Closing an energy window from both sides: 5 electrons in 6 orbitals of TiO(NH₃)⁺

TiO(NH₃)⁺, bent to 120°. Bond lengths in Å: Ti–O 1.60. We keep 5 electrons in 6 localized ROHF/def2-SVP orbitals of the doublet, and freeze the other 34. Filled in the mean field: 1 = σ(Ti–O), 2 = π(Ti–O). Half filled: 3 = d(Ti). Empty: 4 = d′(Ti), 5 = π*(Ti–O), 6 = σ*(Ti–O).

H = Σ h_pq E_pq + ½ Σ (pq|rs)(E_pq E_rs − δ_qr E_ps), where E_pq = a_p†a_q + b_p†b_q, and a and b annihilate up and down electrons. Our bounds are for this finite model, defined by these rounded integrals, with h_pq = h_qp, (pq|rs) = (qp|rs) = (rs|pq) and all others zero. Repulsion integrals under 2 were replaced by their mean field. All energies are in millihartree.
h11 = −3285, h22 = −2765, h33 = −2127, h44 = −2109, h55 = −2238, h66 = −2186, h13 = 9, h16 = 268, h24 = −2, h25 = 159, h36 = 29, h45 = −3, h46 = 1, h56 = −1
(11|11) = 779, (11|22) = 613, (11|33) = 415, (11|44) = 410, (11|55) = 486, (11|66) = 538, (22|22) = 630, (22|33) = 337, (22|44) = 334, (22|55) = 422, (22|66) = 428, (33|33) = 666, (33|44) = 623, (33|55) = 570, (33|66) = 532, (44|44) = 638, (44|55) = 556, (44|66) = 522, (55|55) = 588, (55|66) = 542, (66|66) = 567
(12|12) = 54, (13|13) = 5, (14|14) = 5, (15|15) = 11, (16|16) = 143, (23|23) = 4, (24|24) = 4, (25|25) = 100, (26|26) = 13, (34|34) = 14, (35|35) = 22, (36|36) = 20, (45|45) = 21, (46|46) = 19, (56|56) = 17
(11|16) = −135, (11|25) = −72, (11|36) = −8, (22|13) = 3, (22|16) = −129, (22|25) = −120, (22|36) = −8, (33|13) = −8, (33|16) = 110, (33|24) = 2, (33|25) = 101, (33|36) = −6, (33|45) = 2, (44|13) = −6, (44|16) = 105, (44|25) = 97, (44|36) = −3, (55|13) = −9, (55|16) = 63, (55|25) = 59, (55|36) = −14, (66|13) = −5, (66|16) = 39, (66|25) = 35, (66|36) = −6
(12|15) = −9, (12|23) = 6, (12|26) = −19, (12|35) = 5, (12|56) = 15, (13|16) = −5, (13|25) = −5, (13|36) = 9, (14|46) = 9, (15|26) = 10, (15|35) = 4, (15|56) = 3, (16|25) = 98, (23|35) = 8, (23|56) = 3, (24|45) = 8, (25|36) = −3, (34|35) = −2, (35|56) = 6

We want a narrow window on the energy E of the lowest doublet. Is the lower bound or the trial state more at fault? The variational 2-RDM (two-electron reduced density matrix) lower bound, or bootstrap, is a semidefinite program. Its unknowns are the one- and two-body moments (expectation values), and it minimizes ⟨H⟩ under conditions that the true state meets. The moments that it finds, the minimizer, need not be those of any state. They can be taken real, and averaged over spin rotations. For an open shell, averaging over rotations makes the program smaller but the bound weaker. We start with the sum rules ⟨N⟩ = 5, ⟨E_pq N⟩ = 5⟨E_pq⟩ and ⟨S²⟩ = ¾, and with ⟨O†O⟩ ≥ 0 for every O that removes two electrons (the P condition), adds two (Q) or moves one (G). At each step we try further conditions, going on to larger ones, up to a limit, if none gains much. We shortlist them by their results, and from that list keep the cheapest that gains at least nine tenths as much as the best. We then try some larger trial states, and take the smallest that would gain more than that condition did. As if full CI were out of reach, we allow at most 178 coefficients.

For orbital 1, say, α1 = a1†a1, β1 = b1†b1, α1′ = 1 − α1, n1 = E11, m1 = 2 − n1, q1 = n1 − 1, S1 is its spin, and z1, s1 and d1 project on zero, single and double occupation. A configuration lists the number of electrons in each orbital. The upper bound comes from a cheap configuration-interaction (CI) trial state, here CI in the configurations 221000, 111011, 021002, 201020, 211010 and 121001, at −9024.441. Its main configurations, with their weights rounded down, are 221000 95.4%, 111011 1.5%, 211010 1.4%, 201020 0.92%, 021002 0.60%, 121001 0.10%. We start from the minimizer's likeliest configuration, and add others, now and later, in order of their gains in perturbation theory. Numbers are computed in floating point unless they are called proved. Proved bounds are rounded outwards. Unproved energies and gains can be off by 1 in their last digit, as we round them so that they add up. Working uses the printed numbers, an expectation value given without working uses the unrounded moments, and a 0 may be a small number rounded.

Step 1. P, Q and G give −9032.227, which leaves a gap of 7.786. We show a few of the moments, rounded, in units of 10⁻⁴. We mostly pick ones that differ a lot from the trial state's, or that a test below depends on.
moment | meaning | trial state | minimizer
q3 | excess electrons in d(Ti) | 0 | −954
s3 | d(Ti) singly occupied | 10000 | 9044
z1 | σ(Ti–O) empty | 60 | 78
m1n6 | holes in σ(Ti–O) times electrons in σ*(Ti–O) | 406 | 549
n5n6 | electrons in π*(Ti–O) times electrons in σ*(Ti–O) | 154 | 287
E52 | an electron from π(Ti–O) to π*(Ti–O) | 1303 | 1200
E61 | an electron from σ(Ti–O) to σ*(Ti–O) | 91 | −99
Against the trial state, the minimizer changes the terms of H that move no electrons by +17.57. Among the others, it saves most on moving an electron from σ(Ti–O) to σ*(Ti–O) (−8.39), then an electron from π(Ti–O) to π*(Ti–O) (−7.53), then two electrons from σ(Ti–O) and π(Ti–O) to π*(Ti–O) and σ*(Ti–O) (−5.32).

Erdahl's T1 condition is ⟨O†O + OO†⟩ ≥ 0 for any sum O of products of three annihilators. The three-body terms cancel. T2 is like T1, but for products of a creator followed by two annihilators. The negative eigenvalues of the whole T1 matrix, over spin orbitals, add up to −781 in those units, with most weight on products of the orbitals 136 (19%), 135 (17%), 245 (15%) and 235 (15%). Those of T2 add up to −2789, led by 5†25 (7%), 2†25 (5%), 6†35 (5%) and 2†13 (5%).

To find the numbered tests, we scan thousands of simple inequalities at the minimizer, and pick a few that it breaks, favouring short ones with a large estimated gain.

(1) X = n6 − m1, the electrons in σ(Ti–O) and σ*(Ti–O) less 2, takes integer values, so X² ≥ X.
⟨X⟩ = ⟨n6 − m1⟩ = 389 − 378 = 11
⟨X²⟩ = ⟨m1 + n6 + 2 z1 + 2 d6 − 2 m1n6⟩ = 378 + 389 + 2(78) + 2(89) − 2(549) = 3
⟨½X(X − 1)⟩ = ½(3) − ½(11) = −4, which is impossible. The trial state gives 0.

(2) X = α1′ + β5 − α6 takes integer values, so X(X − 1) ≥ 0.
⟨½X(X − 1)⟩ = ⟨α6 + α1′β5 − α1′α6 − β5α6⟩ = 195 + 71 − 188 − 86 = −8, which is impossible. The trial state gives 1.8. Mixing in 8/9.8 ≈ 82% of the trial state would repair it, so alone it can close at most that much of the gap.

Braces limit O to some orbitals. Three sets in braces give the orbitals for each of O's three factors. Doublet or quartet limits O to that spin. We can ask that a few orbitals have a positive reduced density matrix, with only the electron numbers and spins that the other orbitals can complete. Its higher moments are new unknowns, shared with any other condition on those orbitals.
A condition's cost is its number of Lagrange multipliers: one for an equation or inequality, and r(r + 1)/2 for each spin block with r rows, which makes 2034 for P, Q and G. Its least eigenvalue is that of its matrix at the current minimizer, in the moments' units, with a row for each distinct product of operators. Its gain is the rise in the bound when we add it and solve again. A density matrix has a row for each allowed state. Higher moments are chosen to make the least eigenvalue as large as possible, even where kept conditions share them.
To search for good orbitals for a type of condition, we estimate the gains of many choices, solve with up to three of the most promising, and list the best. Other candidates may just take the orbitals of a numbered test. In all we solve with 11 conditions, and list 7.
condition | cost | least eigenvalue | gain
(2) alone | 1 | – | 0.063
(1) alone | 1 | – | 0.024
density matrix of {1,6} | 15 | −0.60 | 0.026
T1 on {1,3,6} | 37 | −69 | 0.064
quartet T2 on {5,6}†{1,5,6}{2,5,6} | 78 | −13 | 0.200
density matrix of {2,3,5} | 104 | −3.4 | 0.277
density matrices of {1,3,6} and {1,5,6} | 208 | −6.5 | 0.372
We keep the density matrices of {1,3,6} and {1,5,6}, and the gap falls to 7.414.

We can also lower the upper bound. The trial state has 12 coefficients, one for each spin-adapted configuration, and we try some with more.
trial state | coefficients | fall in energy
the same CI with 101021 and 011012 added | 16 | 4.535
the same CI with 101021, 011012, 001022, 201002, 021020, 210011, 112010 and 120020 added | 24 | 4.759
CI with at most one singly occupied orbital | 60 | −22.717
CISDT (up to three electrons moved from 221000) | 172 | 4.795
We move to the same CI with 101021 and 011012 added, at −9028.976, and the gap falls to 2.879.

Step 2.
moment | meaning | trial state | minimizer
d5 | π*(Ti–O) doubly occupied | 131 | 196
q3 | excess electrons in d(Ti) | 0 | −2490
s3 | d(Ti) singly occupied | 10000 | 7509
S4·S5 | spin correlation of d′(Ti) and π*(Ti–O) | 0 | 94
E52 | an electron from π(Ti–O) to π*(Ti–O) | 1102 | 1229

The negative eigenvalues of T1 add up to −612, led by 245 (18%), 235 (18%), 146 (13%) and 145 (8%). Those of T2 add up to −2150, led by 5†25 (9%), 5†45 (6%), 5†35 (5%) and 2†25 (4%).

(3) The spin of d′(Ti) can couple to π*(Ti–O) only while that holds one electron, and S4·S5 is −¾ in a singlet and ¼ in a triplet. So S4·S5 ≤ ¼ s5.
⟨¼ s5 − S4·S5⟩ = ¼(299) − 94 = −19.25, which is impossible. The trial state gives 82.

(4) W = S2·S5 − S4·S5 vanishes unless π*(Ti–O) has an unpaired electron. If only orbital 2 has one too, W ≥ −¾, and if only 4 has, W ≥ −¼. If both have, W is 0 in the quartet and ±½√3 in the doublets. So, rounding down, W ≥ −⅞ s5.
⟨⅞ s5 + S2·S5 − S4·S5⟩ = ⅞(299) + (−232) − 94 ≈ −64, which is impossible. The trial state gives 71.

We solve with 13 conditions, and list 8.
condition | cost | least eigenvalue | gain
density matrix of {4,5} | 15 | −9.6 | 0.011
(3) for every choice of orbitals | 30 | – | 0.011
T2 on {2,5} | 39 | −6.1 | 0.011
density matrix of {2,4,5} | 104 | −5.9 | 0.225
density matrix of {2,3,5} | 104 | −2.9 | 0.235
(4) for every choice of orbitals | 120 | – | 0.159
T1 on {2,3,4,5} | 220 | −51 | 0.268
density matrices of {2,3,5}, {2,4,5} and {2,5,6} | 312 | −6.0 | 0.605
We keep the density matrices of {2,3,5}, {2,4,5} and {2,5,6}, and the gap falls to 2.274.

trial state | coefficients | fall in energy
the same CI with 201002, 021020, 210011 and 112010 added | 22 | 0.192
CI with a fixed number of electrons in each group of orbitals (2 in {1,6}, 2 in {2,5}, 1 in {3,4}) | 34 | 0.013
CISD (up to two electrons moved from 221000) | 87 | −4.253
CISDT (up to three electrons moved from 221000) | 172 | 0.260
The condition gained more, so the trial state stays.

Step 3.
moment | meaning | trial state | minimizer
q3 | excess electrons in d(Ti) | 0 | −3199
s3 | d(Ti) singly occupied | 10000 | 6800
m1n4 | holes in σ(Ti–O) times electrons in d′(Ti) | 0 | 273
S2·S4 | spin correlation of π(Ti–O) and d′(Ti) | 0 | −97
E52 | an electron from π(Ti–O) to π*(Ti–O) | 1102 | 1198
Against the trial state, the minimizer changes the terms of H that move no electrons by +5.03. Among the others, it saves most on moving an electron from π(Ti–O) to π*(Ti–O) (−1.83), then two electrons from σ(Ti–O) and π(Ti–O) to π*(Ti–O) and σ*(Ti–O) (−1.81), then a pair from σ(Ti–O) to σ*(Ti–O) (−1.62).

The negative eigenvalues of T1 add up to −401, led by 146 (25%), 235 (12%), 136 (9%) and 145 (8%). Those of T2 add up to −1309, led by 4†16 (7%), 6†46 (6%), 3†16 (4%) and 6†45 (4%).

(5) This tests the spins and occupations of σ(Ti–O), d′(Ti) and σ*(Ti–O) with the T1 operators u = a1b4a6 and v = a1a4b6, writing (u,v) for ⟨u†v + vu†⟩.
(u,u) = ⟨α1β4α6 + α1′β4′α6′⟩ = ⟨α1′ − α1′β4 − α1′α6 + β4α6⟩ = 190 − 68 − 186 + 49 = −15, which is already impossible
(v,v) = ⟨α1α4β6 + α1′α4′β6′⟩ = ⟨α1′ − α1′α4 − α1′β6 + α4β6⟩ = 190 − 69 − 83 + 49 = 87
(u,v) = ⟨−a4†b6†b4a6⟩ = 39
For O = 4u − v, (O,O) = 16(−15) + 87 − 8(39) = −465, which is impossible. The trial state gives 148. So alone it can close at most 465/613 ≈ 76% of the gap.

(6) While π(Ti–O) holds one electron, the other orbitals have spin 0 or 1, to make ½ in all. Then S2·S = ½(S² + S2² − (S − S2)²) is ¾ or −¼. So S2·S ≥ −¼ s2.
⟨S2·S⟩ = ⟨¾ s2 + S1·S2 + S2·S3 + S2·S4 + S2·S5 + S2·S6⟩ = ¾(362) + (−32) + (−68) + (−97) + (−225) + 26 = −124.5
⟨¼ s2 + S2·S⟩ = ¼(362) + (−124.5) = −34, which is impossible. The trial state gives 38.

We solve with 10 conditions, and list 8.
condition | cost | least eigenvalue | gain
(5) alone | 1 | – | 0.266
(5) with any coefficients | 3 | −29 | 0.315
T1 on {1}{4}{6} | 4 | −40 | 0.343
(6) for every choice of orbitals | 6 | – | 0.044
T1 on {2,3,4,5} | 220 | −2.2 | 0.000
T1 on {1,2,4,6} | 220 | −45 | 0.389
density matrices of {1,2,3}, {1,2,4} and {1,4,6} | 312 | −4.7 | 0.436
quartet T2 on {3,5,6}†{1,3,5,6}{2,3,5,6} | 465 | −10 | 0.120
The last addition has cut the gain of T1 on {2,3,4,5} from 0.268 to 0.000. We keep the density matrices of {1,2,3}, {1,2,4} and {1,4,6}, and the gap falls to 1.838.

trial state | coefficients | fall in energy
the same CI with 201002 and 021020 added | 18 | 0.137
the same CI with 201002, 021020, 210011, 112010, 120020, 001022, 022001 and 021200 added | 26 | 0.240
CI with a fixed number of electrons in each group of orbitals (2 in {1,6}, 2 in {2,5}, 1 in {3,4}) | 34 | 0.013
CISDT (up to three electrons moved from 221000) | 172 | 0.260
The condition gained more, so the trial state stays.

Step 4.
moment | meaning | trial state | minimizer
q3 | excess electrons in d(Ti) | 0 | −1219
s3 | d(Ti) singly occupied | 10000 | 8779
q3n5 | excess electrons in d(Ti) times electrons in π*(Ti–O) | 0 | −297
q3n6 | excess electrons in d(Ti) times electrons in σ*(Ti–O) | 0 | −226
E51E62 | electrons from σ(Ti–O) to π*(Ti–O) and from π(Ti–O) to σ*(Ti–O) | 1009 | 899

The negative eigenvalues of T1 add up to −358, led by 235 (21%), 146 (17%), 135 (8%) and 236 (7%). Those of T2 add up to −1139, led by 3†16 (7%), 1†13 (4%), 6†35 (4%) and 5†25 (3%).

(7) This tests the amplitude for moving an electron from d(Ti) to σ*(Ti–O) with the T1 operators u = a1a3a6, v = a2a3a5 and w = a2a5a6.
(u,u) = ⟨α1α3α6 + α1′α3′α6′⟩ = ⟨α1′ − α1′α3 − α1′α6 + α3α6⟩ = 185 − 39 − 182 + 37 = 1
(v,v) = ⟨α2α3α5 + α2′α3′α5′⟩ = ⟨α2′ − α2′α3 − α2′α5 + α3α5⟩ = 324 − 115 − 305 + 99 = 3
(w,w) = ⟨α2α5α6 + α2′α5′α6′⟩ = ⟨α2′ − α2′α5 − α2′α6 + α5α6⟩ = 324 − 305 − 53 + 54 = 20
(u,v) = ⟨a1†a6†a5a2⟩ = −3
(u,w) = ⟨a2†a5†a3a1⟩ = −12
(v,w) = ⟨a6†a3α2′ − a6†a3α5⟩ = 2 − 15 = −13
For O = 3u + 3v + 2w, (O,O) = 9(1) + 9(3) + 4(20) + 18(−3) + 12(−12) + 12(−13) = −238, which is impossible. The trial state gives 53. So alone it can close at most 238/291 ≈ 82% of the gap.

We solve with 11 conditions, and list 7.
condition | cost | least eigenvalue | gain
(7) alone | 1 | – | 0.048
T1 on {1,2}{3,5}{5,6} | 126 | −11 | 0.078
T1 on {1,2,4,6} | 220 | −10 | 0.009
quartet T2 on {2,3,5,6}†{1,5,6}{3,5,6} | 300 | −4.2 | 0.017
T1 on {1,2}{2,3,5}{1,2,3,6} | 423 | −15 | 0.158
T2 on {1,2,6} | 423 | −0.27 | 0.000
density matrix of {1,2,5,6} | 846 | −0.34 | 0.602
We keep the density matrix of {1,2,5,6}, and the gap falls to 1.236.

trial state | coefficients | fall in energy
the same CI with 201002 and 021020 added | 18 | 0.137
the same CI with 201002, 021020, 210011 and 112010 added | 22 | 0.192
the same CI with 201002, 021020, 210011, 112010, 120020, 001022, 022001 and 021200 added | 26 | 0.240
CISDT (up to three electrons moved from 221000) | 172 | 0.260
The condition gained more, so the trial state stays.

Step 5. The unit is now 10⁻⁵.
moment | meaning | trial state | minimizer
q3 | excess electrons in d(Ti) | 0 | −10396
s3 | d(Ti) singly occupied | 100000 | 89592
q3n5 | excess electrons in d(Ti) times electrons in π*(Ti–O) | 0 | −3015
q3n6 | excess electrons in d(Ti) times electrons in σ*(Ti–O) | 0 | −1067
E51E62 | electrons from σ(Ti–O) to π*(Ti–O) and from π(Ti–O) to σ*(Ti–O) | 10094 | 9573
Against the trial state, the minimizer changes the terms of H that move no electrons by +2.08. Among the others, it saves most on moving two electrons from σ(Ti–O) and π(Ti–O) to π*(Ti–O) and σ*(Ti–O) (−0.81), then an electron from π(Ti–O) to π*(Ti–O) (−0.68), then a pair from π(Ti–O) to π*(Ti–O) (−0.39).

The negative eigenvalues of T1 add up to −3759, led by 235 (16%), 135 (16%), 146 (16%) and 136 (16%). Those of T2 add up to −11452, led by 6†35 (7%), 3†16 (6%), 3†26 (6%) and 3†25 (5%).

(8) This tests the amplitude for moving two electrons from π(Ti–O) and π*(Ti–O) to d(Ti) and σ*(Ti–O) with the T1 operators u = a1a3a6, v = a1a2a5 and w = a2a3a5.
(u,u) = ⟨α1α3α6 + α1′α3′α6′⟩ = ⟨α1′ − α1′α3 − α1′α6 + α3α6⟩ = 1824 − 718 − 1785 + 687 = 8
(v,v) = ⟨α1α2α5 + α1′α2′α5′⟩ = ⟨α5 + α1′α2′ − α1′α5 − α2′α5⟩ = 3126 + 513 − 535 − 2975 = 129
(w,w) = ⟨α2α3α5 + α2′α3′α5′⟩ = ⟨α2′ − α2′α3 − α2′α5 + α3α5⟩ = 3125 − 1035 − 2975 + 907 = 22
(u,v) = ⟨a3†a6†a5a2⟩ = −95
(u,w) = ⟨a1†a6†a5a2⟩ = −20
(v,w) = ⟨a3†a1α2′ − a3†a1α5⟩ = 40 − 89 = −49
For O = 2u + v + w, (O,O) = 4(8) + 129 + 22 + 4(−95) + 4(−20) + 2(−49) = −375, which is impossible. The trial state gives 135.

T2′ extends T2 by letting each of its two squares add its own single annihilators, on any of the same orbitals, to O.
We solve with 14 conditions, and list 9.
condition | cost | least eigenvalue | gain
(8) with any coefficients | 6 | −65 | 0.019
T1 on {1,2}{2,3,5}{1,2,3,6} | 423 | −102 | 0.059
T2 on {1,2,3} | 423 | 883 | 0.000
density matrix of {1,2,3,5} | 846 | −5.1 | 0.140
T1 on {1,2,3,5,6} | 875 | −177 | 0.089
quartet T2 on {2,3,5}†{1,3,4,5,6}{2,3,4,5,6} | 1035 | −129 | 0.065
density matrices of {1,2,3,5} and {2,3,5,6} | 1692 | −5.4 | 0.184
all of T1 | 2695 | −268 | 0.117
T2′ on {1,2,3,5,6}†{1,2,3,5}{1,3,5,6} | 9150 | −462 | 0.334
We keep T2′ on {1,2,3,5,6}†{1,2,3,5}{1,3,5,6}, and the gap falls to 0.902.

trial state | coefficients | fall in energy
the same CI with 201002 and 021020 added | 18 | 0.137
the same CI with 201002, 021020, 210011 and 112010 added | 22 | 0.192
the same CI with 201002, 021020, 210011, 112010, 120020, 001022, 022001 and 021200 added | 26 | 0.240
CISDT (up to three electrons moved from 221000) | 172 | 0.260
The condition gained more, so the trial state stays.

Step 6. The unit is now 10⁻⁴.
moment | meaning | trial state | minimizer
q3 | excess electrons in d(Ti) | 0 | −3785
s3 | d(Ti) singly occupied | 10000 | 6214
m1n4 | holes in σ(Ti–O) times electrons in d′(Ti) | 0 | 169
E52 | an electron from π(Ti–O) to π*(Ti–O) | 1102 | 1169
E43E65 | electrons from d(Ti) to d′(Ti) and from π*(Ti–O) to σ*(Ti–O) | 0 | −161

The negative eigenvalues of T1 add up to −525, led by 146 (22%), 235 (17%), 135 (12%) and 136 (11%). Those of T2 add up to −1241, led by 6†35 (6%), 3†16 (6%), 4†25 (6%) and 4†16 (5%).

(9) This tests the amplitude for moving two electrons from d(Ti) and π*(Ti–O) to d′(Ti) and σ*(Ti–O) with the T1 operators u = a1a4a6 and v = a1a3a5.
(u,u) = ⟨α1α4α6 + α1′α4′α6′⟩ = ⟨α1′ − α1′α4 − α1′α6 + α4α6⟩ = 182 − 48 − 177 + 46 = 3
(v,v) = ⟨α1α3α5 + α1′α3′α5′⟩ = ⟨α1′ − α1′α3 − α1′α5 + α3α5⟩ = 182 − 55 − 53 + 78 = 152
(u,v) = ⟨a4†a6†a5a3⟩ = −50
For O = 4u + v, (O,O) = 16(3) + 152 + 8(−50) = −200, which is impossible. The trial state gives 239. So alone it can close at most 200/439 ≈ 46% of the gap.

We solve with 8 conditions, and list 7.
condition | cost | least eigenvalue | gain
(9) alone | 1 | – | 0.002
(9) with any coefficients | 3 | −11 | 0.003
density matrix of {2,3,4,5} | 846 | −0.45 | 0.216
density matrices of {1,2,3,5} and {2,3,5,6} | 1692 | −0.05 | 0.099
all of T1 | 2695 | −47 | 0.027
quartet T2 on {1,2,4,5,6}†{1,3,4,5,6}{2,3,4,5,6} | 2850 | −27 | 0.004
T2 on {1,2,4,5,6} | 9150 | −5.0 | 0.005
We keep the density matrix of {2,3,4,5}, and the gap falls to 0.686.

trial state | coefficients | fall in energy
the same CI with 201002 and 021020 added | 18 | 0.137
the same CI with 201002, 021020, 210011 and 112010 added | 22 | 0.192
the same CI with 201002, 021020, 210011, 112010, 120020, 001022, 022001 and 021200 added | 26 | 0.240
CISDT (up to three electrons moved from 221000) | 172 | 0.260
We move to the same CI with 201002, 021020, 210011, 112010, 120020, 001022, 022001 and 021200 added, at −9029.216, and the gap falls to 0.446.

We stop here, at our limit of six steps.

These six additions cost 11674. Leaving out each addition in turn would lose 0.083, 0.000, 0.238, 0.348, 0.360 and 0.216. So the density matrices of {2,3,5}, {2,4,5} and {2,5,6} could now be dropped. For comparison, with the last trial state, P, Q and G would leave 1.629 with all of T1 at a cost of 2695, or 0.554 with all of T2′ at a cost of 30201.

For the member of the multiplet with Sz = S, which S₊ annihilates, instead of the average over rotations, P, Q and G alone would cost 5772 and leave an energy gap of 1.083.

For the conditions that we kept, the Lagrange multipliers write H as a constant plus terms with nonnegative expectation values (a sum-of-squares certificate, too long to print). Rounding them and the trial state, checking in exact arithmetic and rounding the result outwards proves −9029.663 ≤ E ≤ −9029.215.
Evaluating the certificate in the trial state shows where the remaining gap is, rounded so as to add up: 0.013 in P, 0.014 in Q, 0.068 in G, 0.061 in the density matrices of {1,3,6} and {1,5,6}, 0.005 in the density matrices of {2,3,5}, {2,4,5} and {2,5,6}, 0.056 in the density matrices of {1,2,3}, {1,2,4} and {1,4,6}, 0.041 in the density matrix of {1,2,5,6}, 0.160 in T2′ on {1,2,3,5,6}†{1,2,3,5}{1,3,5,6} and 0.028 in the density matrix of {2,3,4,5}. Full CI, which is affordable here, gives −9029.252, so 0.036 of the gap is the trial state's own error.